The magnetization curve of the spin-(3/2, ½) XXZ chain with single-ion anisotropy

Each cell n ∈ ℤ has spins aₙ and bₙ of lengths 3/2 and ½ (ħ = 1), and

H = H₀ − h Sᶻ_total, with H₀ = Σₙ [aˣₙbˣₙ + aʸₙbʸₙ + bˣₙaˣₙ₊₁ + bʸₙaʸₙ₊₁ + 1.5 (aᶻₙbᶻₙ + bᶻₙaᶻₙ₊₁) + 0.25 (aᶻₙ)²].

Bound M, the ground state's Sᶻ per cell, for h ≥ 0.

Bounds on energies, M and h are rounded outwards (lower ones down, upper ones up). Widths come from the printed bounds.

Let e(h) be the ground-state energy per cell. At h = 4, the translates of

K = 0.05 (aˣ₁bˣ₁ + aʸ₁bʸ₁) + 0.95 (aˣ₂bˣ₂ + aʸ₂bʸ₂) + bˣ₁aˣ₂ + bʸ₁aʸ₂ + 0.5 aᶻ₁bᶻ₁ + aᶻ₂bᶻ₂ + 1.5 bᶻ₁aᶻ₂ + 0.05 (aᶻ₁)² + 0.2 (aᶻ₂)² − 0.05 aᶻ₁ − 3.95 aᶻ₂ − 2.4 bᶻ₁ − 1.6 bᶻ₂

add up to H. The lowest sectors of K begin at −6.046 for total Sᶻ = 0 (14 states), −6.027 for 1 (12), −6.071 for 2 (8) and −6.088 for 3 (4). So e(4) ≥ −6.088.

Below, L ≤ e comes in the same way from clusters of up to seven spins, with the best added operator that cancels between translates. These are separate certificates, which are not printed, and L(4) = −6.04981 improves on the bound from K. A matrix-product state with ⟨H₀⟩ ≤ ε and magnetization m (both rounded safely) gives e ≤ U = ε − hm, rounded up. Reversing all spins shows that M ≥ 0 for h > 0. A ground state at h is a trial state at h′, so (h′ − h)M ≤ U(h) − L(h′), and the best h′ on each side gives the last column. A cluster certificate proves M = 2 for h > 5.387.

h | ε | m | U | L | proved M
0 | −2.0496 | 1 | −2.0496 | −2.04986 | within ±1.01
0.5 | −2.0496 | 1 | −2.5496 | −2.5498 | 0.99948 to 1.00006
1 | −2.0496 | 1 | −3.0496 | −3.0498 | 0.99974 to 1.00007
1.5 | −2.0496 | 1 | −3.5496 | −3.5498 | 0.99982 to 1.00009
2 | −2.0496 | 1 | −4.0496 | −4.0498 | 0.99987 to 1.00011
2.5 | −2.0496 | 1 | −4.5496 | −4.5498 | 0.99990 to 1.00014
3 | −2.0496 | 1 | −5.0496 | −5.0498 | 0.99992 to 1.00021
3.5 | −2.0496 | 1 | −5.5496 | −5.54981 | 0.99993 to 1.00042
4 | −2.0496 | 1 | −6.0496 | −6.04981 | 0.99 to 1.12
4.5 | −0.8332 | 1.28 | −6.5932 | −6.609 | 1.08 to 1.45
5 | 0.4696 | 1.5544 | −7.3024 | −7.318 | 1.38 to 1.78
5.5 | 2.8125 | 2 | −8.1875 | −8.1875 | 2

The trial energy −2.0496 − h exceeds L(0) by at most 0.00026 and L(4) by at most 0.00021, so 1 − 0.00026/h ≤ M ≤ 1 + 0.00021/(4 − h) in between. For 1 ≤ h ≤ 3, this keeps M within 0.99974 to 1.00021, where 1 is 1/2 of saturation. The trial state at h = 0 has, averaged over n, ⟨aᶻₙ⟩ = 1.412, ⟨bᶻₙ⟩ = −0.412, ⟨aˣₙbˣₙ + aʸₙbʸₙ⟩ = −0.348, ⟨bˣₙaˣₙ₊₁ + bʸₙaʸₙ₊₁⟩ = −0.348, ⟨aᶻₙbᶻₙ⟩ = −0.625, ⟨bᶻₙaᶻₙ₊₁⟩ = −0.625 and ⟨(aᶻₙ)²⟩ = 2.083.

At h = 2, the rows 0 and 4 give (−2.04986 + 4.0496)/2 ≤ M ≤ (−4.0496 + 6.04981)/2. That interval depends on the cluster (a run of sites in the order a₁, b₁, a₂, …) as follows. The row a₁…b₂ beats the −6.088 of K on the same cluster, because K has only simple weights and no other added operator.

best of up to three clusters of each length, by the sum of both L | L(0) | L(4) | M(2) | width, as a part of saturation | time
a₁b₁a₂ | −2.074 | −6.374 | 0.98 to 1.17 | 9.5% | 0.07 s
a₁…b₂ | −2.07 | −6.07 | 0.989 to 1.011 | 1.1% | 0.1 s
a₁…a₃ | −2.054 | −6.06 | 0.9978 to 1.0052 | 0.37% | 0.3 s
a₁…b₃ | −2.0513 | −6.0513 | 0.9991 to 1.0009 | 0.090% | 0.7 s
first table (up to 7 spins) | −2.04986 | −6.04981 | 0.99987 to 1.00011 | 0.012% | 5 s

The rounded table can't prove an exactly flat plateau, but it limits how wide one can be. A state of magnetization M has ⟨H₀⟩ ≥ L + hM for every row of the first table. To be a ground state it must lie at or below every trial energy, which is possible only between the fields listed here for chosen values of M.

M | ⟨H₀⟩ ≥ | lowest h | highest h
0 | −2.04986 | 0 | (−2.0496 + 2.04986)/1 ≤ 0.01
1 | −2.0498 | 0 | (−0.8332 + 2.0498)/(1.28 − 1) ≤ 4.35